Bending LiH₂⁴⁺

In shape I: Nuclei 1–3, of charges 3, 1, 1, are fixed in the xy plane with R₁₂ = 0.7, R₂₃ = 1.05 and an angle of 60° at 2, which the x axis bisects. The angle opens to 90° in II, 120° in III, 150° in IV and 170° in V. An electron in ℝ³ has H = −½Δ − Σ Zᵢ/rᵢ in atomic units, Zᵢ being the 3 charges and rᵢ its distances to them. How do I, II, III, IV and V rank by the ground energy E, and by E + U with the nuclear repulsion U?

Bounds are rounded outwards (lower ones down, upper ones up). Differences and the percentage come from the printed bounds.

First, each one's point group, its repulsion, and the upper bound from an atomic orbital exp(−Zᵢrᵢ) on the best site:
I (Cs): U = 3/0.7 + 3/√0.8575 + 1/1.05 is in [8.4777, 8.4778]. Site 1 feels the potential 1/0.7 + 1/0.926 ≈ 2.51, and gives E ≤ −6.92.
II (Cs): U = 3/0.7 + 1/1.05 + 3/√1.5925 is in [7.6153, 7.6154]. Site 1 feels the potential 1/0.7 + 1/1.26 ≈ 2.22, and gives E ≤ −6.65.
III (Cs): U = 3/0.7 + 1/1.05 + 3/√2.3275 is in [7.2045, 7.2046]. Site 1 feels the potential 1/0.7 + 1/1.53 ≈ 2.08, and gives E ≤ −6.51.
IV (Cs): U = 3/0.7 + 1/1.05 + 3/1.692796 is in [7.0103, 7.0104]. Site 1 feels the potential 1/0.7 + 1/1.69 ≈ 2.02, and gives E ≤ −6.45.
V (Cs): U = 3/0.7 + 1/1.05 + 3/1.743608 is in [6.9586, 6.9587]. Site 1 feels the potential 1/0.7 + 1/1.74 ≈ 2.00, and gives E ≤ −6.43.

By Lieb's monotonicity theorem, E can't fall if none of the 3 distances shrinks.
E(I) ≤ E(II): going from one to the other stretches R₁₃ from 0.926 to 1.26.
E(II) ≤ E(III): going from one to the other stretches R₁₃ from 1.26 to 1.53.
E(III) ≤ E(IV): going from one to the other stretches R₁₃ from 1.53 to 1.69.
E(IV) ≤ E(V): going from one to the other stretches R₁₃ from 1.69 to 1.74.

Write E = −k²/2. Relative to −½Δ + k²/2, each k/rᵢ has the eigenvalue 1/n on the nth shell of Sturmians (hydrogen orbitals with exponent k) about its site. Raising these to 1/(N+1) past shell N can only strengthen the attraction, and dropping them only weaken it, so finite matrices enclose E (Birman–Schwinger). The table has these enclosures, and how many of the 10 pairs they order.
N | I | II | III | IV | V | by E | by E+U | time
2 | [−7.36, −6.29] | [−7.23, −5.92] | [−7.19, −5.77] | [−7.18, −5.72] | [−7.18, −5.71] | 0 | 0 | 60 ms
4 | [−7.12, −6.90] | [−6.87, −6.58] | [−6.76, −6.38] | [−6.72, −6.27] | [−6.71, −6.24] | 4 | 6 | 70 ms
6 | [−7.070, −6.991] | [−6.81, −6.69] | [−6.68, −6.53] | [−6.63, −6.45] | [−6.61, −6.43] | 7 | 7 | 0.1 s
8 | [−7.055, −7.015] | [−6.785, −6.727] | [−6.653, −6.581] | [−6.592, −6.508] | [−6.575, −6.489] | 8 | 9 | 0.3 s
12 | [−7.046, −7.030] | [−6.772, −6.749] | [−6.637, −6.609] | [−6.573, −6.541] | [−6.556, −6.523] | 9 | 10 | 3.2 s

With the best bounds above, the differences in E are II − I in [0.258, 0.297], III − II in [0.112, 0.163], IV − III in [0.036, 0.096] and V − IV in [0.000, 0.050] (0 by Lieb). So I < II < III < IV ≤ V. The widest enclosure is 7.0% of the least difference between I and V, 0.474. The differences in E + U are IV − V in [0.001, 0.052], III − IV in [0.098, 0.159], II − III in [0.247, 0.299] and I − II in [0.565, 0.605]. So V < IV < III < II < I.